24 free fermions in a floor plan of twelve rectangles

· A · B · ·
· C D E F G
H I J K · ·
· L · · · ·

The lettered columns are 2, 1, 2, 3, 1 and 1 wide, and the rows, from the top, 2, 2, 2 and 2 high. Spinless fermions fill the lowest 24 levels λₙ of the continuum −∇² in their union, which has hard walls. Bound each level and the total energy. What would spin change?

Bounds are rounded outwards (lower ones down, upper ones up). Gaps and percentages come from the printed bounds.

With area 42, the Li–Yau bound on the sum is 2π×24²/42 ≥ 86.16. Cutting the region into rectangles, and freeing each side that isn't entirely wall, lowers every level. A rectangle's levels are π² times the sum of (half-waves/length)² along x and y:

piece | size | hard on | levels/π²
A | 1×2 | left, right, top | too high: 1 + (1/4)² = 17/16
B | 3×2 | left, right, top | (1/3)² + (1/4)² = 25/144; (2/3)² + (1/4)² = 73/144; (1/3)² + (3/4)² = 97/144; too high: (2/3)² + (3/4)² = 145/144
C | 1×2 | left | (1/2)² + 0 = 1/4; (1/2)² + (1/2)² = 1/2; too high: (1/2)² + 1 = 5/4
DEJK | 5×4 | bottom | 0 + (1/8)² = 1/64; (1/5)² + (1/8)² = 89/1600; 0 + (3/8)² = 9/64; (2/5)² + (1/8)² = 281/1600; (1/5)² + (3/8)² = 289/1600; (2/5)² + (3/8)² = 481/1600; (3/5)² + (1/8)² = 601/1600; 0 + (5/8)² = 25/64; (1/5)² + (5/8)² = 689/1600; (3/5)² + (3/8)² = 801/1600; (2/5)² + (5/8)² = 881/1600; (4/5)² + (1/8)² = 1049/1600; (3/5)² + (5/8)² = 1201/1600; 0 + (7/8)² = 49/64; (4/5)² + (3/8)² = 1249/1600; too high: (1/5)² + (7/8)² = 1289/1600
FG | 2×2 | right, bottom, top | (1/4)² + (1/2)² = 5/16; too high: (3/4)² + (1/2)² = 13/16
H | 2×2 | left, bottom, top | (1/4)² + (1/2)² = 5/16; too high: (3/4)² + (1/2)² = 13/16
I | 1×2 | no side | 0 + 0 = 0; 0 + (1/2)² = 1/4; too high: 0 + 1 = 1
L | 1×2 | left, right, bottom | too high: 1 + (1/4)² = 17/16

Hard partitions raise every level:

piece | size | levels/π²
A, L | 1×2 | 1 + (1/2)² = 5/4; too high: 1 + 1 = 2
B | 3×2 | (1/3)² + (1/2)² = 13/36; (2/3)² + (1/2)² = 25/36; (1/3)² + 1 = 10/9; 1 + (1/2)² = 5/4; too high: (2/3)² + 1 = 13/9
CDEIJK | 6×4 | (1/6)² + (1/4)² = 13/144; (1/3)² + (1/4)² = 25/144; (1/6)² + (1/2)² = 5/18; (1/2)² + (1/4)² = 5/16; (1/3)² + (1/2)² = 13/36; (1/2)² + (1/2)² = 1/2; (2/3)² + (1/4)² = 73/144; (1/6)² + (3/4)² = 85/144; (1/3)² + (3/4)² = 97/144; (2/3)² + (1/2)² = 25/36; (5/6)² + (1/4)² = 109/144; (1/2)² + (3/4)² = 13/16; (5/6)² + (1/2)² = 17/18; (2/3)² + (3/4)² = 145/144; (1/6)² + 1 = 37/36; 1 + (1/4)² = 17/16; (1/3)² + 1 = 10/9; (1/2)² + 1 = 5/4; 1 + (1/2)² = 5/4; too high: (5/6)² + (3/4)² = 181/144
FG, H | 2×2 | (1/2)² + (1/2)² = 1/2; (1/2)² + 1 = 5/4; 1 + (1/2)² = 5/4; too high: 1 + 1 = 2

Crouzeix–Raviart levels μₙ on triangles of diameter at most h give 1/λₙ ≤ 1/μₙ + (0.1893h)² (Liu). This proves λ₃₁ ≥ 12, which lets the Lehmann–Goerisch method turn 30 piecewise polynomial Ritz functions into lower bounds. Level by level, there are four lower bounds and two upper ones:

n | ≥ cut | ≥ enclosing 10×8 box | ≥ Liu | ≥ Lehmann | ≤ Ritz | ≤ partitioned
1 | 0 | 0.25 | 0.74 | 0.74611 | 0.74612 | 0.90
2 | 0.15 | 0.54 | 1.32 | 1.33287 | 1.33289 | 1.72
3 | 0.54 | 0.71 | 1.94 | 1.95735 | 1.95736 | 2.75
4 | 1.38 | 1.01 | 2.39 | 2.41987 | 2.41989 | 3.09
5 | 1.71 | 1.04 | 2.80 | 2.82023 | 2.82024 | 3.57
6 | 1.73 | 1.48 | 3.11 | 3.14160 | 3.14162 | 3.57
7 | 1.78 | 1.50 | 3.34 | 3.36774 | 3.36775 | 4.94
8 | 2.46 | 1.73 | 3.95 | 3.98269 | 3.98271 | 4.94
9 | 2.46 | 1.78 | 4.57 | 4.62356 | 4.62358 | 4.94
10 | 2.96 | 2.19 | 4.80 | 4.85646 | 4.85648 | 5.01
11 | 3.08 | 2.27 | 5.08 | 5.13554 | 5.13556 | 5.83
12 | 3.08 | 2.56 | 5.35 | 5.42165 | 5.42168 | 6.65
13 | 3.70 | 2.62 | 5.84 | 5.93405 | 5.93408 | 6.86
14 | 3.85 | 2.86 | 6.20 | 6.28682 | 6.28686 | 6.86
15 | 4.25 | 2.96 | 6.82 | 6.93271 | 6.93277 | 7.48
16 | 4.93 | 3.08 | 6.97 | 7.07572 | 7.07579 | 8.02
17 | 4.94 | 3.35 | 7.28 | 7.39964 | 7.39973 | 9.33
18 | 5.00 | 3.70 | 7.81 | 7.93801 | 7.93806 | 9.94
19 | 5.43 | 3.85 | 8.26 | 8.42133 | 8.42154 | 10.15
20 | 6.47 | 3.95 | 8.78 | 8.94452 | 8.94479 | 10.49
21 | 6.64 | 4.04 | 9.04 | 9.24392 | 9.24430 | 10.97
22 | 7.40 | 4.16 | 9.31 | 9.49917 | 9.49965 | 10.97
23 | 7.55 | 4.25 | 9.80 | 10.00398 | 10.00453 | 12.34
24 | 7.70 | 4.74 | 10.21 | 10.43056 | 10.43162 | 12.34

Below, bracketing sums the cut and partitioned columns, and the finer Liu row and the last row sum theirs. The other rows are separate runs. Rows with a polynomial degree use Lehmann–Goerisch and Ritz, on meshes that are plain or graded towards the re-entrant corners. Liu's totals are compared with the last upper bound.

method | size | total ≥ | total ≤ | gap/upper | time
bracketing | 8 and 6 pieces | 89 | 164 | 46% | –
Liu, h = 0.75 | 610 edges | 113.1 | – | 18% | 90 ms
Liu, h = 0.19 | 10216 edges | 135.7 | – | 1.6% | 2.0 s
degree 2 | 179 functions | no bound, as Ritz value 30 is 13.20 | 145.5 | – | 20 ms
degree 3 | 430 functions | 130.5 | 138.8 | 6.0% | 60 ms
degree 3, graded | 1180 functions | 135.1 | 138.3 | 2.3% | 0.2 s
degree 5, graded | 5516 functions | 137.9161 | 137.9196 | 0.0025% | 0.8 s

With spin ½, the 24 particles can share orbitals.

up, down | lower | upper | share of the polarized energy
23, 1 | 128.23 | 128.24 | 93%
22, 2 | 119.56 | 119.57 | 87%
21, 3 | 112.01 | 112.03 | 81%
20, 4 | 105.19 | 105.20 | 76%
19, 5 | 99.070 | 99.072 | 72%
18, 6 | 93.790 | 93.792 | 68%
17, 7 | 89.220 | 89.221 | 65%
16, 8 | 85.803 | 85.804 | 62%
15, 9 | 83.351 | 83.352 | 60%
14, 10 | 81.275 | 81.276 | 59%
13, 11 | 80.123 | 80.125 | 58%
12, 12 | 79.611 | 79.612 | 58%